The lowest S level of charges −1, −1, +6/5 with masses 1.5, 1, ∞, by a spectral homotopy

Particles 1, 2 and 3 have charges −1, −1, +6/5 and masses 1.5, 1, ∞, and move in continuous space. With ħ = 1,
H = p₁²/3 + p₂²/2 − 1.2/r₁ − 1.2/r₂ + 1/r₁₂,
where r₁ and r₂ are measured from particle 3.
The S sector has L = 0 and even parity. Its continuum starts at E∞ = −1.08, the 1s energy of the pair (1, 3). Enclose its lowest level E₁, relative to the binding energy B₁ = E∞ − E₁, taking the bound on E₂ from a homotopy.

Bounds and the final ranges are rounded outwards (lower ends down, upper ends up), but Ritz values along the path to the nearest. Gaps, shortfalls and margins come from the printed numbers, unless stated otherwise.

The start. Dropping 1/r₁₂ leaves the hydrogenic H(0), whose lowest S levels are at least −1.80000 (1s1s), −1.26000 (1s2s), −1.16000 (1s3s), −1.12500 (1s4s), −1.10880 (1s5s), −1.10000 (1s6s), −1.09470 (1s7s), −1.09125 (1s8s) and −1.08889 (1s9s).

The homotopy. H(t) = H(0) + t × 1/r₁₂ increases with t, so a lower bound on a level holds for all later t. Each step picks a t at which level j is still under the known bound ρ on level j + 1, and bounds level j by Temple's inequality, Eⱼ ≥ ⟨H⟩ − σ²/(ρ − ⟨H⟩), for a function of 114 terms with variance σ². It starts from H(0)'s level 9, and rounds each bound down:
t | known | ⟨H(t)⟩ | σ² | new
0.125 | E₉ ≥ −1.08889 | −1.089085 | 4.55e-8 | E₈ ≥ −1.08932
0.23 | E₈ ≥ −1.08932 | −1.089734 | 1.32e-7 | E₇ ≥ −1.09006
0.34 | E₇ ≥ −1.09006 | −1.090534 | 2.72e-7 | E₆ ≥ −1.09111
0.445 | E₆ ≥ −1.09111 | −1.091885 | 5.09e-7 | E₅ ≥ −1.09255
0.565 | E₅ ≥ −1.09255 | −1.093522 | 9.76e-7 | E₄ ≥ −1.09453
0.695 | E₄ ≥ −1.09453 | −1.096063 | 2.09e-6 | E₃ ≥ −1.09743
0.85 | E₃ ≥ −1.09743 | −1.099878 | 5.86e-6 | E₂ ≥ −1.10228
So the index falls from 9 to 2, and that level's Ritz value at t = 1 is −1.08702.

The lowest Ritz values along the path, in the homotopy's space of 114 terms:
t | E₁ | E₂ | E₃ | E₄ | E₅
0 | −1.80000 | −1.26000 | −1.16000 | −1.12500 | −1.10880
0.25 | −1.58943 | −1.19916 | −1.13197 | −1.10897 | −1.09844
0.5 | −1.40449 | −1.14941 | −1.10954 | −1.09627 | −1.09029
0.75 | −1.24718 | −1.11144 | −1.09294 | −1.08702 | −1.08440
1 | −1.12518 | −1.08702 | −1.08276 | −1.08146 | −1.08065

Temple and Lehmann. Take the bound on E₂ as ρ = −1.10228. No level lies between E₁ and ρ, so (H − E₁)(H + 1.10228) ≥ 0. Any ψ with ⟨H⟩ < −1.10228 and variance σ² then gives E₁ ≥ ⟨H⟩ − σ²/(−1.10228 − ⟨H⟩). Temple's bound uses the lowest Rayleigh–Ritz function, and Lehmann's the function that maximizes the right-hand side, among
ψ = P(Ω) exp(−1.8r₁ − 0.78r₂) + P(Ω − 1) exp(−1.2r₁ − 1.2r₂) + P(Ω − 1) exp(−3r₁ − 3r₂),
where each P(n) is any polynomial of degree n in r₁, r₂, r₁₂ (absent for n < 0). For φ = exp(−1.8r₁ − 0.78r₂), with θᵢ the angle at particle i,
Hφ/φ ≈ −1.3842 − 0.42/r₂ + 1/r₁₂,
[H, r₁₂]φ/φ ≈ −5/(3r₁₂) + 1.2 cos θ₁ + 0.78 cos θ₂,
so a factor 1 + 0.6r₁₂ cancels φ's pole at r₁₂ = 0. The table gives the Ritz upper bound, that function's variance, the two lower bounds, and the gap from Lehmann to Ritz.
Ω | terms | Ritz | σ² | Temple | Lehmann | gap/B₁ | seconds
0 | 1 | −1.052 | 0.264 | – | – | – | 0.01
1 | 6 | −1.117 | 0.0242 | −2.8 | −2.3 | 26 | 0.01
2 | 18 | −1.1235 | 0.00660 | −1.44 | −1.177 | 1.2 | 0.03
3 | 40 | −1.1249 | 0.00103 | −1.171 | −1.1305 | 0.12 | 0.07
4 | 75 | −1.12514 | 3.08e-4 | −1.139 | −1.12580 | 0.015 | 0.2
5 | 126 | −1.125188 | 5.22e-5 | −1.1275 | −1.125273 | 0.0019 | 0.6
6 | 196 | −1.125194 | 1.04e-5 | −1.12565 | −1.125213 | 4.2e-4 | 2
Up to Ω = 0 the Ritz value exceeds −1.10228, so no lower bound is given. Interval arithmetic certifies −1.125213 ≤ E₁ ≤ −1.125194, and the upper bound gives the scale B₁ ≈ 0.04519.

What mattered for E₁. With the space at Ω = 5 restricted in one way at a time, the unrounded bounds lie this far from the unrounded Ritz value at Ω = 6, in units of B₁:
restriction | terms | Ritz above | Lehmann below
full space | 126 | 1.4e-4 | 0.0017
without exp(−1.2r₁ − 1.2r₂) | 91 | 2.6e-4 | 0.0063
without exp(−3r₁ − 3r₂) | 91 | 3.2e-4 | 0.062
no r₁₂ in P | 51 | 0.21 | 53
even powers of r₁₂ in P | 78 | 0.011 | 11
P linear in r₁₂ | 86 | 9.9e-4 | 0.48
P quadratic in r₁₂ | 108 | 1.5e-4 | 0.018
exact cusps for each exponential | 80 | 4.0e-4 | 0.0074

What the starting level buys:
start at t = 0 | steps in t | E₂ ≥ | margin over E₁'s upper bound, in B₁
E₂ ≥ −1.26 | none | −1.26 | too low
E₃ ≥ −1.16 | 0.425 | −1.16531 | too low
E₄ ≥ −1.125 | 0.305, 0.615 | −1.13335 | too low
E₅ ≥ −1.1088 | 0.24, 0.47, 0.715 | −1.11907 | 0.14
E₆ ≥ −1.1 | 0.195, 0.375, 0.565, 0.77 | −1.11145 | 0.30
E₇ ≥ −1.0947 | 0.165, 0.315, 0.465, 0.625, 0.81 | −1.10699 | 0.40
E₈ ≥ −1.09125 | 0.14, 0.265, 0.39, 0.525, 0.67, 0.835 | −1.10418 | 0.47
E₉ ≥ −1.08889 | 0.125, 0.23, 0.34, 0.445, 0.565, 0.695, 0.85 | −1.10228 | 0.51
For comparison, Bazley's method, which replaces 1/r₁₂ by the inverse of the matrix of r₁₂ on 7 hydrogenic states, gives E₂ ≥ −1.09125, a margin of 0.75 B₁.

What follows. Far out, particle 2 feels −0.2/r, so B = 0.02/ν² defines an effective quantum number ν. The last 2 columns show how far each lower bound falls short of the best upper one, divided by that level's scale.
k | Bₖ | ν | H(0) | Lehmann
1 | 0.045194 to 0.045213 | 0.665 to 0.666 | 15 | 4.2e-4